Do the singlet and triplet cross? 6 electrons in 5 orbitals of the cation [CH+]=C=S with its C1–C2–S angle at 115°, and a second shape

The cation C₂HS⁺ (SMILES [CH+]=C=S, with its heavy atoms numbered from the left), with its C1–C2–S angle set to 115°. It lies in the xy plane. Bond lengths in Å: C1–C2 1.23; C2–S 1.61. We keep 6 electrons in 5 localized RHF/cc-pVDZ orbitals, and freeze the other 22. Filled in the mean field: 1 = s(S), 2 = πz(C1–C2–S), 3 = p(S). Empty: 4 = πz*(C2–S), 5 = πz*(C1–C2).
H = Σ h_pq E_pq + ½ Σ (pq|rs) (E_pq E_rs − δ_qr E_ps), where E_pq = a†_p↑ a_q↑ + a†_p↓ a_q↓. It is defined by these rounded integrals, in millihartree, with h_pq = h_qp and (pq|rs) = (qp|rs) = (rs|pq). Any others are small, and are set to zero.
h11 = −3039, h22 = −2315, h33 = −2633, h44 = −2394, h55 = −1663, h13 = −16, h24 = 234, h25 = 188, h45 = −114
(11|11) = 572, (11|22) = 290, (11|33) = 486, (11|44) = 425, (11|55) = 212, (22|22) = 415, (22|33) = 305, (22|44) = 357, (22|55) = 406, (33|33) = 495, (33|44) = 393, (33|55) = 233, (44|44) = 419, (44|55) = 289, (55|55) = 529
(12|12) = 18, (13|13) = 99, (14|14) = 78, (15|15) = 2, (23|23) = 8, (24|24) = 89, (25|25) = 95, (34|34) = 20, (45|45) = 30
(11|24) = −97, (11|25) = −42, (11|45) = 17, (22|13) = 10, (22|24) = 55, (22|25) = −27, (22|45) = −31, (33|13) = −3, (33|24) = −72, (33|25) = −42, (33|45) = 9, (44|24) = −32, (44|25) = −59, (44|45) = −14, (55|13) = 14, (55|24) = 91, (55|25) = 65, (55|45) = −12
(12|14) = −36, (12|15) = −5, (12|23) = 2, (13|24) = 2, (13|25) = 7, (14|15) = 9, (14|23) = −2, (23|34) = −12, (23|35) = −2, (24|45) = −35, (25|45) = 39, (34|35) = 3

H′ is for the same electrons at another shape. The cation C₂HS⁺ (SMILES [CH+]=C=S, with its heavy atoms numbered from the left), with its C1–C2–S angle set to 135°. It lies in the xy plane. Bond lengths in Å: C1–C2 1.23; C2–S 1.61. The orbitals are named as before.
H′ has the same form, plus the constant −35 for the change in the energy of the nuclei and frozen electrons:
h11 = −3037, h22 = −2326, h33 = −2631, h44 = −2376, h55 = −1580, h13 = −9, h24 = 224, h25 = 227, h45 = −136
(11|11) = 575, (11|22) = 295, (11|33) = 476, (11|44) = 419, (11|55) = 197, (22|22) = 413, (22|33) = 313, (22|44) = 371, (22|55) = 378, (33|33) = 483, (33|44) = 388, (33|55) = 223, (44|44) = 422, (44|55) = 276, (55|55) = 546
(12|12) = 20, (13|13) = 94, (14|14) = 74, (15|15) = 2, (23|23) = 9, (24|24) = 99, (25|25) = 82, (34|34) = 19, (35|35) = 2, (45|45) = 24
(11|13) = −3, (11|24) = −99, (11|25) = −50, (11|45) = 22, (22|13) = 8, (22|24) = 58, (22|25) = −35, (22|45) = −35, (33|13) = −3, (33|24) = −67, (33|25) = −50, (33|45) = 11, (44|24) = −19, (44|25) = −64, (44|45) = −14, (55|13) = 11, (55|24) = 86, (55|25) = 82, (55|45) = −18
(12|14) = −38, (12|15) = −6, (13|24) = 3, (13|25) = 4, (14|15) = 11, (23|34) = −11, (23|35) = −3, (24|45) = −40, (25|45) = 24, (34|35) = 4

Do the lowest singlet and triplet levels change places between the two shapes? Prove the answer. Only the symmetries named below are compared. The answer is for these Hamiltonians, not the real molecule. The exact low levels and their states were computed first, by diagonalization. No proof relies on them, but they were used to pose the problem, and help to choose the symmetry, where to start and which bounds to try or keep. A ket such as |2u2d0⟩ is the normalized, spin-adapted configuration with those occupations n1, n2, …, where u and d are single electrons that raise and lower the running spin by ½ (Condon–Shortley phases, creators in orbital order). Numbers are shown rounded, so 0.00 need not be exactly zero, and bounds are rounded outwards. Any number whose inputs aren't all shown comes from unrounded values, and a list of the lowest or largest may stop within a tie.

Setting up
Every term of H conserves the parity of n1 + n3. ¹E₁ ≤ ¹E₂ ≤ … are the levels of H on the 28 singlet configurations of 6 electrons with n1 + n3 even.
Measure energies from ⟨22200|H|22200⟩ = 2h11 + 2h22 + 2h33 + (11|11) + (22|22) + (33|33) + 4(11|22) + 4(11|33) + 4(22|33) − 2(12|12) − 2(13|13) − 2(23|23) = −2·3039 − 2·2315 − 2·2633 + 572 + 415 + 495 + 4·290 + 4·486 + 4·305 − 2·18 − 2·99 − 2·8 = −10418. The mean field of |22200⟩, F_pq = h_pq + Σ_r n_r [(pq|rr) − ½(pr|rq)], has F11 = −1032, F22 = −736, F33 = −663, F44 = −231, F55 = −58 and F45 = −136, with the rest at most 1 in size.
The lowest diagonal energies:
  |22200⟩ at 0
  ⟨22020|H|22020⟩ = 2F44 − 2F33 + (33|33) + (44|44) − 4(33|44) + 2(34|34) = −2·231 + 2·663 + 495 + 419 − 4·393 + 2·20 = 246 (p(S)² → πz*(C2–S)²)
  |2u2d0⟩ at 326
³E₁ ≤ ³E₂ ≤ … are the levels of H on the 45 triplet configurations of 6 electrons.
The lowest diagonal energies:
  ⟨22uu0|H|22uu0⟩ = F44 − F33 − (33|44) = −231 + 663 − 393 = 39 (p(S) → πz*(C2–S))
  |2u2u0⟩ at 148, |2uu20⟩ at 262, |2u20u⟩ at 272, |22u0u⟩ at 372
Every term of H′ conserves the parity of n1 + n3. ¹E′₁ ≤ ¹E′₂ ≤ … are the levels of H′ on the 28 singlet configurations of 6 electrons with n1 + n3 even. In the working for a level of H′, every H and integral refers to H′. The mean field of |22200⟩ in H′ has F11 = −1034, F22 = −726, F33 = −673, F44 = −212, F55 = −70 and F45 = −155, with the rest at most 1 in size.
The lowest diagonal energies:
  |22200⟩ at −44
  ⟨22020|H′|22020⟩ = −44 + 2F44 − 2F33 + (33|33) + (44|44) − 4(33|44) + 2(34|34) = −44 − 2·212 + 2·673 + 483 + 422 − 4·388 + 2·19 = 269 (p(S)² → πz*(C2–S)²)
  |2u2d0⟩ at 297, |2u20d⟩ at 398
³E′₁ ≤ ³E′₂ ≤ … are the levels of H′ on the 24 triplet configurations of 6 electrons with n1 + n3 odd.
The lowest diagonal energies:
  ⟨22uu0|H′|22uu0⟩ = −44 + F44 − F33 − (33|44) = −44 − 212 + 673 − 388 = 29 (p(S) → πz*(C2–S))
  |2uu20⟩ at 257, |22u0u⟩ at 336, |u22u0⟩ at 359

Second-order estimates
A configuration with coupling r that lies Δ higher should lower a state by the gain √(Δ²/4 + r²) − Δ/2 ≈ r²/Δ. Summed gains steer the work but prove nothing:
  ¹E₁ from |22200⟩: 0 − 13 for |20220⟩ (r = 89, Δ = 594) − 10.3 for |20202⟩ (r = 95, Δ = 866) − 7.5 for the rest = −31
  ³E₁ from |22uu0⟩: 39 − 54.3 for |22u0u⟩ (r = −145, Δ = 333) − 9.7 for |20uu2⟩ (r = 95, Δ = 925) − 9.7 for the rest = −35
  ¹E′₁ from |22200⟩: −44 − 16.5 for |20220⟩ (r = 99, Δ = 577) − 7.2 for |20202⟩ (r = 82, Δ = 923) − 6.3 for the rest = −74
  ³E′₁ from |22uu0⟩: 29 − 73 for |22u0u⟩ (r = −166, Δ = 307) − 6.8 for |20uu2⟩ (r = 82, Δ = 981) − 12 for the rest = −63

So try to prove ³E₁ − ¹E₁ < 0, which takes an upper bound on ³E₁ and a lower bound on ¹E₁.

A trial state for ³E₁
Let ψ be the normalized lowest state in a trial space of selected configurations, with the mean μ (an upper bound), the residual r = (H − μ)ψ and the variance σ² = |r|². Select |22uu0⟩. Then μ = 39.0 and σ² = 34400. Each addition cancels its share of σ², but brings new residuals.
Candidates to add:
  |22u0u⟩ (πz*(C2–S) → πz*(C1–C2)): r = −145, Δ = 333, gain 54, share 61%
  |2uu20⟩: r = 27, Δ = 223, gain 3.2, share 2%
  |2uudu⟩: r = 35, Δ = 437, gain 2.8, share 4%
  |2uu02⟩: r = 39, Δ = 887, gain 1.7, share 4%
  |20uu2⟩ (πz² → πz*(C1–C2)²): r = 95, Δ = 925, gain 9.7, share 26%
This step's goal is to bring the upper bound on ³E₁ below −33.4. Steps of fewer configurations were tried first, but the best of each size falls short of that. Add all but |2uu20⟩, the best four of these for μ. Then μ = −34.66 and σ² = 1560. Choosing by gain gives μ = −25.6, σ² = 9780.

A lower bound on ¹E₁
The bootstrap bounds an operator from below by writing it, at fixed electron number and spin, as a constant plus spin-summed squares |O|² = O†O of combinations of aa, a†a† or a†a (the P, Q and G conditions). Its certificates are checked exactly but not printed. The bootstrap of H itself gives ¹E₁ ≥ −33.1. Below, P†_pq creates a normalized singlet pair. In |22200⟩ the squares add up to 33.1, with 6 from densities, 3 from spin densities, 17 from hole pairs and the rest from electron pairs. That includes 15 from 214|P†_22 + 0.7P†_11 + 0.3P†_33 + 0.2P†_44 + 0.2P†_24 + …|² and 5.0 from 108|E_24 + 0.4n5 + 0.2E_45 + 0.2(n2 − 2) + 0.2E_42 + …|².

Hence ³E₁ − ¹E₁ ≤ −34.6 + 33.1 = −1.5, which is below 0. At the first shape the triplet is lower.

So try to prove ³E′₁ − ¹E′₁ > 0, which takes a lower bound on ³E′₁ and an upper bound on ¹E′₁.

A trial state for ¹E′₁
Select |22200⟩. Then μ = −44.0 and σ² = 22600.
Candidates to add:
  |22020⟩: r = 19, Δ = 313, gain 1.1, share 2%
  |20220⟩ (πz² → πz*(C2–S)²): r = 99, Δ = 577, gain 17, share 43%
  |20202⟩ (πz² → πz*(C1–C2)²): r = 82, Δ = 923, gain 7.2, share 30%
  |02220⟩ (s(S)² → πz*(C2–S)²): r = 74, Δ = 1113, gain 4.9, share 24%
This step's goal is to bring the upper bound on ¹E′₁ below −70.2. Steps of fewer configurations were tried first, but the best of each size falls short of that. Add |20220⟩, |20202⟩ and |02220⟩, the best three of these for μ. Then μ = −71.0 and σ² = 2650.

A lower bound on ³E′₁
The bootstrap of H′ itself gives ³E′₁ ≥ −69.1. In |22uu0⟩ the squares add up to 98.1, with 20 from densities, 12 from spin densities, 21 from hole pairs and the rest from electron pairs. That includes 16 from 113|P†_22 + 0.6P†_44 + 0.4P†_45 + 0.3P†_24 + 0.3P†_55 + …|² and 13 from 36|E_45 − 0.5E_24 − 0.5E_25 − 0.5(n2 − 2) + 0.15E_42 − 0.6 + …|².

Hence ³E′₁ − ¹E′₁ ≥ −69.1 + 71 = 1.9, which is above 0. At the second shape the singlet is lower. So they change places.